The second P° level of three bosons on a centre of charge 14, from its neighbours in Z

Three identical spinless bosons of unit mass and charge −1 move around a fixed charge Z = 14. In the continuum and in atomic units, H = Σᵢ(pᵢ²/2 − 14/rᵢ) + Σᵢ<ⱼ 1/rᵢⱼ. The sector P° has L = 1 and odd parity, with multiplets at E₁ ≤ E₂ ≤ …. Separate calculations give lower bounds on Y = E₁ + E₂ for two other values of the attracting charge Z, and for each two orthonormal trial states whose sums have kinetic energy at most T, ⟨Σ1/rᵢ⟩ at least A and repulsion at most B:
Z | Y ≥ | T | A | B
10 | −199.23517 | 199.23417 | 41.61608 | 17.69254
18 | −671.71521 | 671.71295 | 76.50393 | 33.64484
For Z = 14 it's also known that −205.26750 ≤ E₁ ≤ −205.20153.
What do these prove about E₂ at Z = 14, with no new integrals?

Bounds are rounded outwards (lower ones down, upper ones up), with square roots rounded up and Y/Z² down. Gaps come from the printed bounds.

E₂ isn't a minimum over states, but by Ky Fan's principle Y is a minimum over orthonormal pairs (in one component of each multiplet), so each row gives an upper bound T − 14A + B. Shrinking all lengths by s makes that s²T − s(14A − B), whose least value is −(14A − B)²/(4T).
From Z = 10: 14A − B = 564.93258, so Y ≤ −365.69841 as it stands, and Y ≤ −400.46948 at s ≈ 1.4178.
From Z = 18: 14A − B = 1037.41018, so Y ≤ −365.69723 as it stands, and Y ≤ −400.55051 at s ≈ 0.7722.

Without repulsion the sector begins with 1s²2p at −220.5; 1s²3p at −206.88889, so Y ≥ −(157/72)Z² ≥ −427.38889. Gaps below are measured from −400.55051, relative to the 26.83838 between these two.

1. In lengths 1/Z, H/Z² has a unit attracting charge and a positive repulsion of strength 1/Z. So Y/Z² can only rise as Z falls, and Y ≥ (7/9)² × (−671.71521) ≥ −406.34624, a gap of 22%.
2. A minimum of linear functions of Z is concave, and lies above its chords. As 14 = (1/2)·10 + (1/2)·18, Y ≥ (1/2)(−199.23517) + (1/2)(−671.71521) ≥ −435.47519, a gap of 130%. Even −(157/72)Z² alone would lose (157/72) × 4 × 4 = 34.9 to this chord, against the 34.9 lost here.
3. Likewise Y/Z² is concave in 1/Z. As 1/14 = (5/14)/10 + (9/14)/18, Y ≥ 196[(5/14)(−1.99235170) + (9/14)(−2.07319510)] ≥ −400.68721, a gap of 0.51%.
4. By the dilation above, √(−Y) is a maximum of the linear functions (ZA − B)/(2√T), so it's convex in Z. Then √(−Y) ≤ (1/2) × 14.1150689 + (1/2) × 25.9174693, and Y ≥ −400.65103, a gap of 0.37%.
5. Its slope never exceeds the limit √(157/72), so Z = 10 alone gives √(−Y) ≤ 14.1150689 + 4 × 1.4766705, and Y ≥ −400.87051, a gap of 1.2%.

Thus −400.65103 ≤ Y ≤ −400.55051, by step 4. Subtracting the opposite bounds on E₁ gives −195.44950 ≤ E₂ ≤ −195.28301, and E₂ − E₁ ≥ 9.75203. Uncertified, an interpolation of separate variational energies at Z = 4, 6, 10 and 18 gives Y ≈ −400.58568, and step 4 with those energies as inputs gives −400.64950. So of the gap of 0.10052, about 0.03517 is in the borrowed trial states, 0.06382 in the chord and 0.00153 in the given lower bounds.